Which rows of the Q and G conditions a lower bound can do without

Example 1: the chloromethyl radical, in 6-31G

The chloromethyl radical (CH₂Cl, SMILES [CH2]Cl). Its nuclei are fixed at these points, in Å:
C 0 0 −1.099
Cl 0 0 0.577
H3 0 0.941 −1.608
H4 0 −0.941 −1.608
We keep 13 electrons in 20 localized ROHF/6-31G orbitals of the doublet, and freeze 12 core electrons. Filled in Hartree–Fock: 1 = σ(C–Cl), 2 = σ(C–H3), 3 = σ(C–H4), 4 = s(Cl), 5 = px(Cl), 6 = py(Cl). Half filled: 7 = px(C). Empty: 8 = σ*(C–Cl), 9 = σ*(C–H3), 10 = σ*(C–H4). Outer (empty, and beyond the valence shells): 11–14 = s, px, py, pz on C; 15–18 = s, px, py, pz on Cl; 19 = s on H3; 20 = s on H4.

H is the Hamiltonian in these orbitals, defined by its integrals rounded to doubles, and E₀ is its lowest doublet energy, in this finite basis and not the continuum. Energies are in millihartree, measured from the Hartree–Fock energy, rounded to −498.41232 hartree. Hartree–Fock means the solution that our iterations reach, which need not be the lowest. Bounds are proved, rounding errors included, and other numbers are only computed. The bounds are rounded outwards, and the windows between them come from the printed numbers, as do percentages. A solve can stop short of its optimum, usually by under 0.1 millihartree, so two solves of the same program can differ slightly.

A lower bound L comes from a semidefinite program that writes H − L as a sum of squares, plus terms that vanish at this electron number and spin. The P, Q and G conditions supply the squares O†O in which O is a sum of terms a_p a_q (P), of terms a†_p a†_q (Q), or of terms a†_p a_q and a constant (G). The T2′ condition supplies (C + u)†(C + u) + (C + v)(C + v)†, whose three-body parts cancel. Here C is a sum of cubic terms a†_p a_q a_r, and u and v are sums of single annihilators. We take the state with S_z = S, and use the terms of T2′ that change S_z by ½. The dual program minimizes the energy over one- and two-electron density matrices that give the vanishing terms a zero mean and no allowed square a negative one. No real state need have these relaxed density matrices. A square's mean is a quadratic form in its coefficients, so each condition says that this form's matrix has no negative eigenvalue. To write it, we normal-order the terms with respect to Hartree–Fock, and count distinct products of spin-orbital operators as orthonormal.

An upper bound comes from a trial state, for which we try two or more choices of orbitals and starting point, suggested by a rough solve with T2′, and keep the most promising. Apart from the bound, we compute the state's second-order perturbation correction, from a random sample of its terms if there are too many to sum.

A selected-CI trial state of about 500,000 determinants in localized orbitals gives E₀ ≤ −141.0, and second-order perturbation theory would lower its energy by 0.26. P, Q and G give E₀ ≥ −179.3, so the window between the bounds is 38.3 wide.

We also impose T2′ on the 4000 index triples pqr with at most one outer index, and keep it throughout this search. Then E₀ ≥ −148.3, a window of 7.3.

Each of P, Q and G splits into blocks by the spin of O, with a row for each of its orthonormal two-operator terms. The table describes an optimal certificate, apart from its T2′ squares. A block's weight is the sum of its squared coefficients, its rank counts the orthogonal squares that weigh over 1 millihartree, and its slack is the mean of its squares in the trial state. With T2′, the ranks can depend on how many squares our solver starts with, and need not be what the optimum requires.
block | rows | rank | weight | slack
same-spin P | 380 | 106 | 3500 | 0.1
opposite-spin P | 400 | 120 | 7200 | 0.3
same-spin Q | 380 | 4 | 85 | 0.0
opposite-spin Q | 400 | 12 | 2500 | 0.4
spin-conserving G | 800 | 60 | 6500 | 2.1
spin-flip G | 800 | 30 | 370 | 0.0

We now remove rows from Q and G, to make the program smaller. We sort the orbitals into classes: n = 4–6 (filled, on one atom); f = 1–3 (other filled); h = 7 (half filled); e = 8–20 (empty). The rows n†e of G are the terms a†_p a_q with p in n and q in e, the rows n†e† of Q are the terms a†_p a†_q, and ∗ is any orbital. Each round tries several removals, solves each roughly to find its loss, and keeps the one that loses least per row. We then solve that one accurately, so its bound can differ a little from what the loss suggests. Before solving, we find the rows' weight in the present certificate, and their deletion cost: the mean that the squares would have at the relaxed density matrices, where they now vanish, if we just deleted those terms.

A round's candidates are all such sets of rows, each within one block, that hold over 3.5% of the rows left in Q and G, counting as one any that would remove the same pairs of orbitals from the same block. If we have more than eight to choose from, we try the four with the lowest value of (deletion cost + 0.01 × weight + 0.3)/rows^1.5, and four others at random. We leave out of the tables any whose solve doesn't converge. We stop after 11 rounds, or sooner if our losses reach half the window of P, Q and G, or if a round has fewer than four removals to compare.

Round 1, with 2380 rows of Q and G. We try 8 of the 26 candidates.
removal | rows | weight | deletion cost
(a) e†∗† from same-spin Q | 338 | 1.9 | 0.03
(b) ∗†∗† from same-spin Q | 380 | 85 | 0.00
(c) f†∗† from opposite-spin Q | 111 | 1300 | 8.8
(d) e†∗† from opposite-spin Q | 351 | 35 | 13.0
(e) ∗†n from spin-conserving G | 120 | 560 | 22.1
(f) ∗†∗ from spin-conserving G | 800 | 6500 | 0.39
(g) e†e from spin-flip G | 338 | 20 | 0.03
(h) e†∗ from spin-flip G | 520 | 20 | 0.12
Losses (here and below, from the unrounded bounds), smallest first: (g) 0.01, (h) 0.02, (a) 0.03, (b) 0.05, (c) 1.0, (d) 1.8, (e) 5.4, (f) 14.9.
We remove (g), which leaves E₀ ≥ −148.3, a window of 7.3.

Round 2, with 2042 rows of Q and G. We try 8 of the 37 candidates.
removal | rows | weight | deletion cost
(a) e†e† from same-spin Q | 156 | 0.0 | 0.02
(b) e†∗† from same-spin Q | 338 | 1.9 | 0.03
(c) ∗†∗† from same-spin Q | 380 | 85 | 0.00
(d) n†e† from opposite-spin Q | 78 | 14 | 0.10
(e) e†e from spin-conserving G | 338 | 1500 | 12.1
(f) ∗†n from spin-conserving G | 120 | 560 | 22.1
(g) e†∗ from spin-flip G | 182 | 0.0 | 0.03
(h) ∗†f from spin-flip G | 120 | 0.1 | 0.02
Losses, smallest first: (g) 0.00, (h) 0.00, (a) 0.02, (b) 0.03, (c) 0.05, (d) 0.11, (f) 5.5, (e) 14.9.
We remove (g), which leaves E₀ ≥ −148.3, a window of 7.3.

Round 3, with 1860 rows of Q and G. We try 8 of the 32 candidates.
removal | rows | weight | deletion cost
(a) e†e† from same-spin Q | 156 | 0.0 | 0.02
(b) e†∗† from same-spin Q | 338 | 2.0 | 0.03
(c) ∗†∗† from same-spin Q | 380 | 86 | 0.00
(d) f†e† from opposite-spin Q | 78 | 8.2 | 0.10
(e) ∗†∗† from opposite-spin Q | 400 | 2600 | 0.00
(f) ∗†f from spin-conserving G | 120 | 390 | 33.1
(g) n†∗ from spin-flip G | 120 | 2.5 | 0.00
(h) ∗†∗ from spin-flip G | 280 | 77 | 0.00
Losses, smallest first: (g) 0.00, (h) 0.00, (a) 0.02, (b) 0.03, (c) 0.05, (d) 0.12, (e) 1.9, (f) 7.8.
We remove (g), which leaves E₀ ≥ −148.3, a window of 7.3.

Round 4, with 1740 rows of Q and G. We try 8 of the 30 candidates.
removal | rows | weight | deletion cost
(a) f†∗† from same-spin Q | 108 | 4.5 | 0.01
(b) e†e† from same-spin Q | 156 | 0.0 | 0.02
(c) e†∗† from same-spin Q | 338 | 1.9 | 0.03
(d) ∗†∗† from same-spin Q | 380 | 86 | 0.00
(e) e†e† from opposite-spin Q | 169 | 13 | 12.4
(f) e†∗† from opposite-spin Q | 351 | 35 | 13.1
(g) n†e from spin-conserving G | 78 | 1500 | 9.6
(h) e†f from spin-conserving G | 78 | 26 | 25.7
Losses, smallest first: (a) 0.00, (b) 0.02, (c) 0.03, (d) 0.05, (e) 1.9, (f) 1.9, (g) 3.8, (h) 6.4.
We remove (a), which leaves E₀ ≥ −148.3, a window of 7.3.

Round 5, with 1632 rows of Q and G. We try 8 of the 28 candidates.
removal | rows | weight | deletion cost
(a) n†e† from same-spin Q | 78 | 0.9 | 0.00
(b) e†e† from same-spin Q | 156 | 0.0 | 0.02
(c) e†∗† from same-spin Q | 260 | 0.9 | 0.03
(d) ∗†∗† from same-spin Q | 272 | 79 | 0.00
(e) n†e† from opposite-spin Q | 78 | 14 | 0.10
(f) e†e† from opposite-spin Q | 169 | 13 | 12.4
(g) f†e from spin-flip G | 78 | 69 | 0.00
(h) ∗†e from spin-flip G | 104 | 69 | 0.00
Losses, smallest first: (h) 0.00, (a) 0.00, (g) 0.00, (b) 0.02, (c) 0.02, (d) 0.05, (e) 0.11, (f) 1.9.
We remove (h), which leaves E₀ ≥ −148.3, a window of 7.3.

Round 6, with 1528 rows of Q and G. We try 8 of the 25 candidates.
removal | rows | weight | deletion cost
(a) n†e† from same-spin Q | 78 | 0.9 | 0.00
(b) n†∗† from same-spin Q | 90 | 79 | 0.03
(c) e†e† from same-spin Q | 156 | 0.0 | 0.02
(d) e†∗† from same-spin Q | 260 | 0.9 | 0.03
(e) ∗†∗† from same-spin Q | 272 | 79 | 0.00
(f) n†∗† from opposite-spin Q | 111 | 1500 | 3.6
(g) e†∗† from opposite-spin Q | 351 | 35 | 13.1
(h) n†e from spin-conserving G | 78 | 1500 | 9.6
Losses, smallest first: (a) 0.00, (c) 0.02, (d) 0.02, (b) 0.05, (e) 0.05, (f) 1.1, (g) 1.9, (h) 3.8.
We remove (a), which leaves E₀ ≥ −148.3, a window of 7.3.

Round 7, with 1450 rows of Q and G. We try 8 of the 23 candidates.
removal | rows | weight | deletion cost
(a) e†e† from same-spin Q | 156 | 0.0 | 0.02
(b) e†∗† from same-spin Q | 182 | 0.0 | 0.03
(c) ∗†∗† from same-spin Q | 194 | 76 | 0.00
(d) f†e† from opposite-spin Q | 78 | 8.2 | 0.10
(e) n†e from spin-conserving G | 78 | 1500 | 9.6
(f) e†e from spin-conserving G | 338 | 1500 | 12.1
(g) ∗†n from spin-conserving G | 120 | 560 | 22.1
(h) ∗†∗ from spin-conserving G | 800 | 6600 | 0.39
Losses, smallest first: (b) 0.02, (a) 0.02, (c) 0.04, (d) 0.12, (e) 3.8, (g) 5.5, (f) 14.9, (h) 16.0.
We remove (b), which leaves E₀ ≥ −148.3, a window of 7.3.

Round 8, with 1268 rows of Q and G. We try 8 of the 20 candidates.
removal | rows | weight | deletion cost
(a) n†e† from opposite-spin Q | 78 | 14 | 0.09
(b) n†∗† from opposite-spin Q | 111 | 1500 | 3.6
(c) f†e† from opposite-spin Q | 78 | 8.2 | 0.10
(d) e†e† from opposite-spin Q | 169 | 13 | 12.4
(e) e†∗† from opposite-spin Q | 351 | 35 | 13.2
(f) ∗†∗† from opposite-spin Q | 400 | 2600 | 0.00
(g) f†e from spin-conserving G | 78 | 2300 | 20.7
(h) ∗†∗ from spin-flip G | 56 | 0.0 | 0.00
Losses, smallest first: (h) 0.00, (a) 0.11, (c) 0.12, (b) 1.1, (d) 1.9, (e) 1.9, (f) 1.9, (g) 5.4.
We remove (h), which leaves E₀ ≥ −148.3, a window of 7.3.

Round 9, with 1212 rows of Q and G. We try 8 of the 19 candidates.
removal | rows | weight | deletion cost
(a) n†e† from opposite-spin Q | 78 | 14 | 0.09
(b) f†e† from opposite-spin Q | 78 | 8.2 | 0.10
(c) e†∗† from opposite-spin Q | 351 | 35 | 13.2
(d) ∗†∗† from opposite-spin Q | 400 | 2600 | 0.00
(e) e†f from spin-conserving G | 78 | 26 | 25.7
(f) e†e from spin-conserving G | 338 | 1500 | 12.1
(g) e†∗ from spin-conserving G | 520 | 1600 | 55.6
(h) ∗†∗ from spin-conserving G | 800 | 6600 | 0.40
Losses, smallest first: (a) 0.11, (b) 0.12, (c) 1.9, (d) 1.9, (e) 6.4, (f) 14.9, (g) 15.9, (h) 16.0.
We remove (a), which leaves E₀ ≥ −148.4, a window of 7.4.

Round 10, with 1134 rows of Q and G. We try 8 of the 19 candidates.
removal | rows | weight | deletion cost
(a) f†e† from opposite-spin Q | 78 | 7.2 | 0.09
(b) f†∗† from opposite-spin Q | 111 | 1300 | 8.9
(c) e†∗† from opposite-spin Q | 273 | 20 | 12.9
(d) ∗†∗† from opposite-spin Q | 322 | 2400 | 0.00
(e) n†∗ from spin-conserving G | 120 | 2100 | 17.1
(f) f†e from spin-conserving G | 78 | 2300 | 20.7
(g) ∗†n from spin-conserving G | 120 | 560 | 22.1
(h) ∗†∗ from spin-conserving G | 800 | 6600 | 0.39
Losses, smallest first: (a) 0.13, (b) 1.0, (c) 1.8, (d) 1.8, (e) 5.2, (f) 5.4, (g) 5.5, (h) 16.2.
We remove (a), which leaves E₀ ≥ −148.5, a window of 7.5.

Round 11, with 1056 rows of Q and G. We try 8 of the 18 candidates.
removal | rows | weight | deletion cost
(a) h†∗† from opposite-spin Q | 39 | 28 | 0.31
(b) e†∗† from opposite-spin Q | 195 | 13 | 12.3
(c) ∗†∗† from opposite-spin Q | 244 | 2300 | 0.00
(d) n†e from spin-conserving G | 78 | 1500 | 9.4
(e) h†∗ from spin-conserving G | 40 | 240 | 3.1
(f) e†e from spin-conserving G | 338 | 1500 | 12.2
(g) ∗†e from spin-conserving G | 520 | 5600 | 54.9
(h) ∗†∗ from spin-conserving G | 800 | 6700 | 0.39
Losses, smallest first: (a) 0.36, (c) 1.7, (b) 1.7, (e) 2.2, (d) 3.8, (f) 15.2, (g) 16.3, (h) 16.3.
We remove (c), which leaves E₀ ≥ −150.2, a window of 9.2.

In all, removing 66% of the rows of Q and G has taken the window from 7.3 to 9.2.

Example 2: CCl at 1.59 Å (doublet), in cc-pVDZ

The definitions and methods carry over from above, with every symbol now referring to this example.

CCl, with its nuclei 1.59 Å apart along z. We keep 11 electrons in 26 localized ROHF/cc-pVDZ orbitals of the doublet, and freeze 12 core electrons. Filled in Hartree–Fock: 1 = s(C), 2 = σ(C–Cl), 3 = s(Cl), 4 = px(Cl), 5 = py(Cl). Half filled: 6 = px(C). Empty: 7 = py(C), 8 = σ*(C–Cl). Outer (empty, and beyond the valence shells): 9–17 = s, px, py, pz, dxy, dyz, dz², dxz, dx²−y² on C; 18–26 = s, px, py, pz, dxy, dyz, dz², dxz, dx²−y² on Cl.

Energies are in millihartree, measured from the Hartree–Fock energy, rounded to −497.22455 hartree.

We take the state with S_z = S.

A selected-CI trial state of about 1 million determinants in localized orbitals gives E₀ ≤ −261.2, and second-order perturbation theory would lower its energy by 1.2. P, Q and G give E₀ ≥ −356.2, so the window between the bounds is 95.0 wide.

The table describes an optimal certificate.
block | rows | rank | weight | slack
same-spin P | 650 | 337 | 30000 | 7.8
opposite-spin P | 676 | 387 | 37000 | 19.9
same-spin Q | 650 | 4 | 36 | 0.3
opposite-spin Q | 676 | 14 | 1400 | 6.7
spin-conserving G | 1352 | 180 | 35000 | 47.7
spin-flip G | 1352 | 139 | 9200 | 12.7

We now remove rows from Q and G, to make the program smaller. We sort the orbitals into classes: d = 13–17, 22–26 (outer d or f); f = 1–5 (filled); h = 6 (half filled); e = 7, 8 (empty valence); o = 9–12, 18–21 (other outer). The rows d†o of G are the terms a†_p a_q with p in d and q in o, the rows d†o† of Q are the terms a†_p a†_q, and ∗ is any orbital.

With P, Q and G alone, we pass over any candidate that has 30% or more of the weight that Q and G began with.

Round 1, with 4030 rows of Q and G. We try 8 of the 30 candidates.
removal | rows | weight | deletion cost
(a) d†o† from same-spin Q | 160 | 0.0 | 0.00
(b) d†∗† from same-spin Q | 410 | 0.6 | 0.04
(c) f†∗† from same-spin Q | 230 | 34 | 0.08
(d) o†∗† from same-spin Q | 344 | 0.5 | 0.03
(e) ∗†∗† from same-spin Q | 650 | 36 | 0.00
(f) d†d from spin-conserving G | 200 | 4200 | 19.1
(g) ∗†o from spin-conserving G | 416 | 11000 | 53.7
(h) f†∗ from spin-flip G | 260 | 5700 | 22.8
Losses (here and below, from the unrounded bounds), smallest first: (a) 0.00, (b) 0.04, (d) 0.04, (c) 0.22, (e) 0.22, (h) 14.7, (f) 87.0, (g) 465.
We remove (a), which leaves E₀ ≥ −356.3, a window of 95.1.

Round 2, with 3870 rows of Q and G. We try 8 of the 29 candidates.
removal | rows | weight | deletion cost
(a) d†∗† from same-spin Q | 250 | 0.6 | 0.04
(b) f†∗† from same-spin Q | 230 | 34 | 0.08
(c) o†∗† from same-spin Q | 184 | 0.5 | 0.03
(d) ∗†∗† from same-spin Q | 490 | 36 | 0.00
(e) d†o from spin-conserving G | 160 | 720 | 2.5
(f) d†∗ from spin-conserving G | 520 | 5100 | 122
(g) d†o from spin-flip G | 160 | 180 | 0.55
(h) d†∗ from spin-flip G | 520 | 1100 | 8.7
Losses, smallest first: (c) 0.01, (a) 0.03, (b) 0.20, (d) 0.20, (g) 0.54, (e) 3.8, (h) 9.2, (f) 586.
We remove (c), which leaves E₀ ≥ −356.3, a window of 95.1.

Round 3, with 3686 rows of Q and G. We try 8 of the 28 candidates.
removal | rows | weight | deletion cost
(a) d†∗† from same-spin Q | 250 | 0.5 | 0.03
(b) f†∗† from same-spin Q | 150 | 31 | 0.06
(c) ∗†∗† from same-spin Q | 306 | 33 | 0.00
(d) o†∗† from opposite-spin Q | 352 | 11 | 4.5
(e) o†d from spin-conserving G | 160 | 730 | 3.7
(f) o†∗ from spin-conserving G | 416 | 2300 | 60.1
(g) d†∗ from spin-flip G | 520 | 1100 | 8.7
(h) ∗†f from spin-flip G | 260 | 890 | 20.6
Losses, smallest first: (a) 0.03, (b) 0.17, (c) 0.17, (d) 3.8, (e) 5.2, (g) 9.2, (h) 14.2, (f) 403.
We remove (a), which leaves E₀ ≥ −356.3, a window of 95.1.

Round 4, with 3436 rows of Q and G. We try 8 of the 27 candidates.
removal | rows | weight | deletion cost
(a) d†o† from opposite-spin Q | 160 | 1.3 | 1.3
(b) o†∗† from opposite-spin Q | 352 | 11 | 4.5
(c) ∗†∗† from opposite-spin Q | 676 | 1400 | 0.00
(d) o†o from spin-conserving G | 128 | 1500 | 8.1
(e) d†o from spin-flip G | 160 | 180 | 0.55
(f) d†∗ from spin-flip G | 520 | 1100 | 8.7
(g) f†∗ from spin-flip G | 260 | 5700 | 22.8
(h) o†d from spin-flip G | 160 | 190 | 0.87
Losses, smallest first: (e) 0.54, (h) 0.68, (a) 1.3, (b) 3.8, (f) 9.2, (c) 10.3, (g) 14.7, (d) 104.
We remove (e), which leaves E₀ ≥ −356.8, a window of 95.6.

Round 5, with 3276 rows of Q and G. We try 8 of the 26 candidates.
removal | rows | weight | deletion cost
(a) d†o† from opposite-spin Q | 160 | 1.3 | 1.3
(b) o†∗† from opposite-spin Q | 352 | 11 | 4.5
(c) ∗†∗† from opposite-spin Q | 676 | 1400 | 0.00
(d) d†o from spin-conserving G | 160 | 720 | 2.5
(e) d†∗ from spin-conserving G | 520 | 5100 | 122
(f) o†∗ from spin-conserving G | 416 | 2300 | 60.4
(g) d†∗ from spin-flip G | 360 | 820 | 8.4
(h) o†d from spin-flip G | 160 | 130 | 0.57
Losses, smallest first: (h) 0.52, (a) 1.3, (b) 3.8, (d) 3.9, (g) 8.6, (c) 10.2, (f) 407, (e) 599.
We remove (h), which leaves E₀ ≥ −357.4, a window of 96.2.

Round 6, with 3116 rows of Q and G. We try 8 of the 25 candidates.
removal | rows | weight | deletion cost
(a) d†o† from opposite-spin Q | 160 | 1.3 | 1.3
(b) d†∗† from opposite-spin Q | 420 | 38 | 15.2
(c) o†∗† from opposite-spin Q | 352 | 11 | 4.6
(d) ∗†∗† from opposite-spin Q | 676 | 1400 | 0.00
(e) o†d from spin-conserving G | 160 | 740 | 3.7
(f) ∗†f from spin-conserving G | 260 | 2400 | 262
(g) o†o from spin-flip G | 128 | 380 | 0.73
(h) ∗†f from spin-flip G | 260 | 840 | 20.9
Losses, smallest first: (g) 1.0, (a) 1.3, (c) 3.9, (e) 5.4, (b) 6.3, (d) 10.2, (h) 13.5, (f) 1760.
We remove (g), which leaves E₀ ≥ −358.4, a window of 97.2.

Round 7, with 2988 rows of Q and G. We try 8 of the 24 candidates.
removal | rows | weight | deletion cost
(a) d†o† from opposite-spin Q | 160 | 1.3 | 1.3
(b) d†∗† from opposite-spin Q | 420 | 39 | 15.2
(c) f†∗† from opposite-spin Q | 235 | 1400 | 27.7
(d) o†∗† from opposite-spin Q | 352 | 11 | 4.5
(e) ∗†∗† from opposite-spin Q | 676 | 1400 | 0.00
(f) o†d from spin-conserving G | 160 | 740 | 3.7
(g) o†∗ from spin-conserving G | 416 | 2400 | 62.0
(h) d†∗ from spin-flip G | 360 | 800 | 8.5
Losses, smallest first: (a) 1.3, (d) 3.8, (f) 5.4, (b) 6.2, (h) 8.5, (c) 10.0, (e) 10.0, (g) 429.
We remove (a), which leaves E₀ ≥ −359.7, a window of 98.5.

Round 8, with 2828 rows of Q and G. We try 8 of the 34 candidates.
removal | rows | weight | deletion cost
(a) d†d† from opposite-spin Q | 100 | 7.0 | 7.0
(b) d†f† from opposite-spin Q | 100 | 18 | 0.53
(c) o†∗† from opposite-spin Q | 192 | 8.4 | 2.5
(d) ∗†∗† from opposite-spin Q | 516 | 1100 | 0.00
(e) ∗†o from spin-conserving G | 416 | 11000 | 55.9
(f) d†d from spin-flip G | 200 | 770 | 2.1
(g) d†∗ from spin-flip G | 360 | 790 | 9.6
(h) e†∗ from spin-flip G | 104 | 860 | 9.2
Losses, smallest first: (b) 0.53, (f) 2.2, (c) 2.5, (a) 4.0, (h) 7.0, (d) 8.7, (g) 9.1, (e) 549.
We remove (b), which leaves E₀ ≥ −360.2, a window of 99.0.

Round 9, with 2728 rows of Q and G. We try 8 of the 33 candidates.
removal | rows | weight | deletion cost
(a) o†∗† from opposite-spin Q | 192 | 6.3 | 2.2
(b) ∗†∗† from opposite-spin Q | 416 | 920 | 0.00
(c) d†f from spin-conserving G | 100 | 94 | 90.9
(d) e†∗ from spin-conserving G | 104 | 3700 | 96.4
(e) ∗†f from spin-conserving G | 260 | 2600 | 270
(f) ∗†e from spin-conserving G | 104 | 1900 | 72.5
(g) d†∗ from spin-flip G | 360 | 810 | 9.9
(h) ∗†∗ from spin-flip G | 904 | 8200 | 0.00
Losses, smallest first: (a) 2.3, (b) 8.2, (g) 9.4, (h) 14.2, (c) 227, (f) 392, (d) 406, (e) 1880.
We remove (a), which leaves E₀ ≥ −362.4, a window of 101.2.

Round 10, with 2536 rows of Q and G. We try 8 of the 30 candidates.
removal | rows | weight | deletion cost
(a) d†d† from opposite-spin Q | 100 | 4.3 | 4.3
(b) d†∗† from opposite-spin Q | 160 | 6.3 | 5.8
(c) ∗†∗† from opposite-spin Q | 224 | 570 | 0.00
(d) d†f from spin-conserving G | 100 | 94 | 91.4
(e) ∗†e from spin-conserving G | 104 | 1900 | 73.7
(f) d†∗ from spin-flip G | 360 | 830 | 10.4
(g) ∗†o from spin-flip G | 128 | 2000 | 5.7
(h) ∗†∗ from spin-flip G | 904 | 8500 | 0.00
Losses, smallest first: (a) 2.4, (b) 2.9, (g) 4.0, (c) 5.9, (f) 10.0, (h) 14.9, (d) 226, (e) 401.
We remove (h), which leaves E₀ ≥ −377.3, a window of 116.1.

Round 11, with 1632 rows of Q and G. We try 8 of the 21 candidates.
removal | rows | weight | deletion cost
(a) d†d† from opposite-spin Q | 100 | 5.5 | 5.5
(b) d†∗† from opposite-spin Q | 160 | 9.2 | 8.3
(c) ∗†∗† from opposite-spin Q | 224 | 810 | 0.00
(d) d†o from spin-conserving G | 160 | 1000 | 4.0
(e) o†d from spin-conserving G | 160 | 1100 | 5.7
(f) o†o from spin-conserving G | 128 | 1900 | 10.3
(g) o†∗ from spin-conserving G | 416 | 3200 | 70.9
(h) ∗†f from spin-conserving G | 260 | 3200 | 307
Losses, smallest first: (a) 3.5, (b) 4.2, (d) 5.5, (e) 7.2, (c) 9.4, (f) 246, (g) 745, (h) 2820.
We remove (b), which leaves E₀ ≥ −381.5, a window of 120.3.

In all, removing 63% of the rows of Q and G has taken the window from 95.0 to 120.3.

Example 3: Co(CO)₂⁺ (triplet), in the valence orbitals of 6-31G

The definitions and methods carry over from above, with every symbol now referring to this example.

Co(CO)₂⁺, linear at the metal. Its nuclei are fixed at these points, in Å:
Co 0 0 0
C2 0 0 1.79
O3 0 0 2.94
C4 0 0 −1.79
O5 0 0 −2.94
We keep 28 electrons in 22 localized ROHF/6-31G valence orbitals of the triplet, freeze 26 core electrons and leave out everything beyond the span of the intrinsic atomic orbitals (built on a minimal ANO-RCC basis, with no 4p shell on Co). Filled in Hartree–Fock: 1 = dyz(Co), 2 = dxz(Co), 3 = sd(Co), 4 = σ(Co–C2), 5 = σ(Co–C4), 6 = σ(C2–O3), 7 = π(C2–O3), 8 = π′(C2–O3), 9 = sp(O3), 10 = σ(C4–O5), 11 = πx(C4–O5), 12 = πy(C4–O5), 13 = sp(O5). Half filled: 14 = dxy(Co), 15 = dx²−y²(Co). Empty: 16 = s(Co), 17 = σ*(C2–O3), 18 = π*(C2–O3), 19 = π*′(C2–O3), 20 = σ*(C4–O5), 21 = πx*(C4–O5), 22 = πy*(C4–O5).

H is the Hamiltonian in these orbitals, defined by its integrals rounded to doubles, and E₀ is its lowest triplet energy, in this finite basis and not the continuum. Energies are in millihartree, measured from the Hartree–Fock energy, rounded to −1606.21216 hartree.

We take the state with S_z = S.

A selected-CI trial state of about 2 million determinants in localized orbitals gives E₀ ≤ −332.3, and second-order perturbation theory would lower its energy by 0.61. P, Q and G give E₀ ≥ −457.4, so the window between the bounds is 125.1 wide.

The table describes an optimal certificate.
block | rows | rank | weight | slack
same-spin P | 462 | 15 | 180 | 3.1
opposite-spin P | 484 | 33 | 970 | 5.6
same-spin Q | 462 | 95 | 4400 | 7.5
opposite-spin Q | 484 | 133 | 10000 | 18.5
spin-conserving G | 968 | 174 | 21000 | 81.2
spin-flip G | 968 | 112 | 4300 | 9.1

We now remove rows from Q and G, to make the program smaller. We sort the orbitals into classes: c = 3, 15 (most correlated, with an occupation in the trial state more than 0.3 from Hartree–Fock's); f = 1, 2, 4–13 (other filled); h = 14 (other half filled); e = 16–22 (empty). The rows c†e of G are the terms a†_p a_q with p in c and q in e, the rows c†e† of Q are the terms a†_p a†_q, and ∗ is any orbital.

With P, Q and G alone, we pass over any candidate that has 30% or more of the weight that Q and G began with.

Round 1, with 2882 rows of Q and G. We try 8 of the 26 candidates.
removal | rows | weight | deletion cost
(a) f†f† from same-spin Q | 132 | 470 | 2.4
(b) ∗†∗† from same-spin Q | 462 | 4400 | 0.00
(c) f†∗† from opposite-spin Q | 384 | 9500 | 55.6
(d) ∗†f from spin-conserving G | 528 | 6800 | 465
(e) f†f from spin-flip G | 288 | 1300 | 6.3
(f) f†e from spin-flip G | 168 | 2000 | 16.7
(g) ∗†f from spin-flip G | 528 | 1300 | 20.4
(h) ∗†∗ from spin-flip G | 968 | 4300 | 0.00
Losses (here and below, from the unrounded bounds), smallest first: (a) 3.4, (e) 5.3, (f) 7.5, (g) 12.2, (h) 13.6, (b) 20.4, (c) 82.4, (d) 10200.
We remove (h), which leaves E₀ ≥ −471.0, a window of 138.7.

Round 2, with 1914 rows of Q and G. We try 8 of the 23 candidates.
removal | rows | weight | deletion cost
(a) c†∗† from same-spin Q | 82 | 340 | 3.7
(b) f†f† from same-spin Q | 132 | 630 | 2.4
(c) f†∗† from same-spin Q | 372 | 4600 | 4.6
(d) e†∗† from same-spin Q | 252 | 3700 | 1.6
(e) ∗†∗† from same-spin Q | 462 | 4700 | 0.00
(f) c†∗† from opposite-spin Q | 84 | 980 | 5.3
(g) ∗†∗† from opposite-spin Q | 484 | 12000 | 0.00
(h) e†∗ from spin-conserving G | 308 | 4900 | 513
Losses, smallest first: (b) 3.8, (a) 8.9, (d) 14.8, (c) 21.1, (e) 21.3, (f) 31.9, (g) 114, (h) 7970.
We remove (b), which leaves E₀ ≥ −474.8, a window of 142.5.

Round 3, with 1782 rows of Q and G. We try 8 of the 22 candidates.
removal | rows | weight | deletion cost
(a) c†∗† from same-spin Q | 82 | 250 | 1.7
(b) f†∗† from same-spin Q | 240 | 3800 | 2.1
(c) e†∗† from same-spin Q | 252 | 3700 | 0.53
(d) ∗†∗† from same-spin Q | 330 | 3900 | 0.00
(e) f†e† from opposite-spin Q | 168 | 3100 | 9.7
(f) ∗†∗† from opposite-spin Q | 484 | 11000 | 0.00
(g) f†f from spin-conserving G | 288 | 7500 | 192
(h) e†e from spin-conserving G | 98 | 4600 | 195
Losses, smallest first: (a) 6.2, (c) 13.2, (b) 17.3, (d) 17.6, (e) 37.5, (f) 113, (h) 7850, (g) 19300.
We remove (c), which leaves E₀ ≥ −488.0, a window of 155.7.

Round 4, with 1530 rows of Q and G. We try 8 of the 20 candidates.
removal | rows | weight | deletion cost
(a) c†∗† from same-spin Q | 54 | 230 | 0.77
(b) f†∗† from same-spin Q | 72 | 190 | 0.01
(c) ∗†∗† from same-spin Q | 78 | 270 | 0.00
(d) c†∗† from opposite-spin Q | 84 | 860 | 5.5
(e) f†e† from opposite-spin Q | 168 | 3700 | 9.9
(f) f†∗† from opposite-spin Q | 384 | 12000 | 77.3
(g) e†f from spin-conserving G | 168 | 290 | 293
(h) ∗†f from spin-conserving G | 528 | 10000 | 520
Losses, smallest first: (b) 4.1, (c) 4.4, (a) 4.4, (d) 31.9, (e) 48.7, (f) 117, (g) 1830, (h) 23200.
We remove (c), which leaves E₀ ≥ −492.3, a window of 160.0.

Round 5, with 1452 rows of Q and G. There are 17 candidates, and not all of those that we try converge.
removal | rows | weight | deletion cost
(a) c†∗† from opposite-spin Q | 84 | 640 | 4.3
(b) f†e† from opposite-spin Q | 168 | 3700 | 8.7
(c) f†∗† from opposite-spin Q | 384 | 11000 | 76.3
(d) e†∗† from opposite-spin Q | 259 | 3800 | 81.0
(e) ∗†∗† from opposite-spin Q | 484 | 12000 | 0.00
(f) c†∗ from spin-conserving G | 88 | 1200 | 69.2
(g) e†e from spin-conserving G | 98 | 5100 | 222
Losses, smallest first: (a) 30.2, (b) 47.4, (d) 96.6, (c) 114, (e) 135, (f) 531, (g) 11600.
We remove (e), which leaves E₀ ≥ −627.6, a window of 295.3.

In all, removing 66% of the rows of Q and G has taken the window from 125.1 to 295.3.